The fourth gap of the optical superlattice 0.8 cos 2x − 2.5 cos 4x

An atom on the infinite line has H = −d²/dx² + V with V = 0.8 cos 2x − 2.5 cos 4x, of period π, in recoil units. Bound the gap between bands 4 and 5.

Bounds are rounded outwards (lower ones down, upper ones up). Percentages, and bounds on the gap for this V, come from the printed numbers.

V is even, so by Floquet theory gap n lies between the levels aₙ and bₙ that grow out of cos nx and sin nx. Here they are a₄ and b₄, of period π. Adding the amplitudes gives V ≥ v = −3.3.

a₄ is the third level among 1, cos 2x, cos 4x, …, where
V × 1 = 0.8 cos 2x − 2.5 cos 4x
V cos 2x = 0.4 − 1.25 cos 2x + 0.4 cos 4x − 1.25 cos 6x
V cos 4x = −1.25 + 0.4 cos 2x + 0.4 cos 6x − 1.25 cos 8x
V cos 6x = −1.25 cos 2x + 0.4 cos 4x + 0.4 cos 8x − 1.25 cos 10x
V cos 8x = −1.25 cos 4x + 0.4 cos 6x + 0.4 cos 10x − 1.25 cos 12x
Twice the mean of f(H − E)g, for f and g up to cos 8x, is the matrix

  [−2E, 0.8, −2.5, 0, 0]
  [0.8, 2.75 − E, 0.4, −1.25, 0]
  [−2.5, 0.4, 16 − E, 0.4, −1.25]
  [0, −1.25, 0.4, 36 − E, 0.4]
  [0, 0, −1.25, 0.4, 64 − E]

At E = 16.1621 its pivots in Gaussian elimination (exact in sign) are −32.3, −13.4, 0.0398, 16.5 and −0.0976. As three are negative, min–max gives a₄ < 16.1621. On the omitted waves H − E ≥ q² + v − E, where q ≥ 10 is the wave number. So the Schur complement is at least the matrix minus Σ uuᵀ/(q² + v − E), with u each wave's column of couplings. For the lower bound take E = 16.162:

omitted | u | denominator
cos 10x | (0, 0, 0, −1.25, 0.4) | 100 − 3.3 − 16.162 = 80.538
cos 12x | (0, 0, 0, 0, −1.25) | 144 − 3.3 − 16.162 = 124.538

The entries that change are
(4, 4): 19.838 − 1.5625/80.538 ≈ 19.81860
(4, 5): 0.4 + 0.5/80.538 ≈ 0.40621
(5, 5): 47.838 − 0.16/80.538 − 1.5625/124.538 ≈ 47.82347

The pivots become −32.3, −13.4, 0.0399, 16.5 and 0.0156. As only two are negative, a₄ ≥ 16.162.

b₄ is the second level among sin 2x, sin 4x, sin 6x, …, where
V sin 2x = 1.25 sin 2x + 0.4 sin 4x − 1.25 sin 6x
V sin 4x = 0.4 sin 2x + 0.4 sin 6x − 1.25 sin 8x
V sin 6x = −1.25 sin 2x + 0.4 sin 4x + 0.4 sin 8x − 1.25 sin 10x
V sin 8x = −1.25 sin 4x + 0.4 sin 6x + 0.4 sin 10x − 1.25 sin 12x
V sin 10x = −1.25 sin 6x + 0.4 sin 8x + 0.4 sin 12x − 1.25 sin 14x
Up to sin 10x the matrix is

  [5.25 − E, 0.4, −1.25, 0, 0]
  [0.4, 16 − E, 0.4, −1.25, 0]
  [−1.25, 0.4, 36 − E, 0.4, −1.25]
  [0, −1.25, 0.4, 64 − E, 0.4]
  [0, 0, −1.25, 0.4, 100 − E]

At E = 15.9759 its pivots are −10.7, 0.0390, 17.0, −0.119 and 97.4. As two are negative, b₄ < 15.9759. For the lower bound take E = 15.9757:

omitted | u | denominator
sin 12x | (0, 0, 0, −1.25, 0.4) | 144 − 3.3 − 15.9757 = 124.7243
sin 14x | (0, 0, 0, 0, −1.25) | 196 − 3.3 − 15.9757 = 176.7243

The entries that change are
(4, 4): 48.0243 − 1.5625/124.7243 ≈ 48.01177
(4, 5): 0.4 + 0.5/124.7243 ≈ 0.40401
(5, 5): 84.0243 − 0.16/124.7243 − 1.5625/176.7243 ≈ 84.01418

The pivots become −10.7, 0.0392, 17.0, 0.161 and 74.0. As only one is negative, b₄ ≥ 15.9757.

So 0.1861 ≤ a₄ − b₄ ≤ 0.1864. With other numbers of waves in each sector:

waves | b₄ | a₄ | uncertainty/gap | time
3 | [15.973, 16.009] | [16.158, 16.202] | 43% | 2 ms
4 | [15.975796, 15.975819] | [16.159, 16.195] | 19% | 2 ms
5 | [15.9757972, 15.9758060] | [16.162010, 16.162034] | 0.018% | 2 ms
6 | [15.97579750, 15.97579751] | [16.1620110, 16.1620198] | 0.0047% | 2 ms
7 | [15.97579750, 15.97579751] | [16.16201131, 16.16201133] | 1.6×10⁻⁵% | 2 ms

The gap therefore lies in [0.18621380, 0.18621383].

Perturbatively, a₄ − b₄ is about twice the amplitude for scattering from wave number −4 to 4. Keeping only forward steps:
−4 → −2 → 0 → 2 → 4: 0.4×0.4×0.4×0.4/(12×16×12) ≈ 1.11×10⁻⁵
−4 → −2 → 0 → 4: 0.4×0.4×(−1.25)/(12×16) ≈ −0.00104
−4 → −2 → 2 → 4: 0.4×(−1.25)×0.4/(12×12) ≈ −0.00139
−4 → 0 → 2 → 4: (−1.25)×0.4×0.4/(16×12) ≈ −0.00104
−4 → 0 → 4: (−1.25)×(−1.25)/16 ≈ 0.0977
Twice their sum is about 0.188, which is 1.01 times the true value.

Changing one amplitude:

amplitude of cos 4x | a₄ − b₄
2.5 | [0.199, 0.200]
0 | [0.000022, 0.000023]
−1.25 | [0.0452, 0.0453]
−2.5 | [0.186, 0.187]
−5 | [0.735, 0.736]
−7.5 | [1.59, 1.60]